Levels of a power plus a logarithm, bounded by its classical partition function

In the continuum in three dimensions, H = −∇² + V(r) (ħ = 1, mass ½), with V(r) = r² + ln r. Bound the lowest level E for ℓ = 0, 1, 2, 4, 7, 8 and 9, from integrals of the Boltzmann factor e^(−tV). Errors, in brackets, are relative to the kinetic energy.

Bounds are rounded outwards (lower ones down, upper ones up). Errors come from the printed numbers, unless stated otherwise.

Dividing out r^ℓ makes each of these levels a ground state in D = 3 + 2ℓ dimensions. There the classical partition function is Z = cJ/t^(D/2), with J = ∫r^(D−1) e^(−tV) dr and c = 2^(1−D)/Γ(D/2). Golden–Thompson gives e^(−tE) ≤ Z for every t (Symanzik's bound). One can instead bound the kinetic energy by the density's entropy (log-Sobolev), and then use Gibbs' variational principle. That raises the bound to E ≥ (D ln(e/2) − ln Z)/t, which is exact for an oscillator. For comparison, Hardy's inequality gives E ≥ min[V + 0.25(D − 2)²/r²]. From above, ψ = e^(−tV/2) has the energy ⟨V⟩ + 0.25t²⟨V′²⟩, where V′ = 1/r + 2r. Integrals are enclosed in interval arithmetic, and errors are measured from the middle of a validated node count's interval.

For ℓ = 0, D = 3, c = 1/(2√π) and 2.9712 < E < 2.9713, with a kinetic energy near 1.77.
- Hardy's inequality gives the minimum of V + 0.25/r², at r ≈ 0.56, so E ≥ 0.53 (138%).
- Symanzik, at t = 1.1: J ≈ 0.4711 and ln Z ≈ −2.161, so E ≥ 1.96 (57%).
- Log-Sobolev, at t = 0.84: J ≈ 0.57929, so tE is at least about 0.9206 + 1.5499, and E ≥ 2.941 (1.7%). Numerically, Gibbs' step causes 85% of the unrounded error.
- The trial state, at t = 0.64: ⟨V⟩ ≈ 1.910 and ⟨V′²⟩ ≈ 14.931, so E ≤ 3.44 (26%).

The log-Sobolev bound in the other sectors:
ℓ | c | t | J | ln Z | lower
1 | 1/(12√π) | 0.9 | 0.634308 | −3.24909 | 5.3148 (0.35%)
2 | 1/(120√π) | 0.93 | 1.28761 | −4.85307 | 7.5279 (0.12%)
4 | 1/(30240√π) | 0.955 | 15.6443 | −7.88594 | 11.7919 (0.031%)
7 | 1/(518918400√π) | 0.97 | 3315.601 | −12.274325 | 18.03177 (0.0082%)
8 | 1/(17643225600√π) | 0.974 | 26284.44 | −13.738982 | 20.09156 (0.0058%)
9 | 1/(670442572800√π) | 0.976 | 237738.7 | −15.169568 | 22.14495 (0.0043%)

The other two lower bounds, the trial state's upper bound, and the true level with its uncertified kinetic energy:
ℓ | Hardy | Symanzik | trial state | E between | ⟨T⟩
1 | 3.16 (78%) | 3.82 (55%) | 5.384 (2.2%) | 5.32440 and 5.32441 | 2.76
2 | 5.43 (56%) | 5.51 (54%) | 7.554 (0.57%) | 7.53256 and 7.53257 | 3.76
4 | 9.73 (36%) | 8.72 (53%) | 11.8005 (0.12%) | 11.79369 and 11.79370 | 5.76
7 | 15.99 (23%) | 13.38 (53%) | 18.0350 (0.029%) | 18.032483 and 18.032484 | 8.75
8 | 18.06 (21%) | 14.91 (53%) | 20.0941 (0.020%) | 20.092121 and 20.092122 | 9.75
9 | 20.1 (19%) | 16.4 (53%) | 22.1470 (0.015%) | 22.145410 and 22.145411 | 10.8

Hardy beats Symanzik for ℓ = 4, 7, 8 and 9, but never beats log-Sobolev here.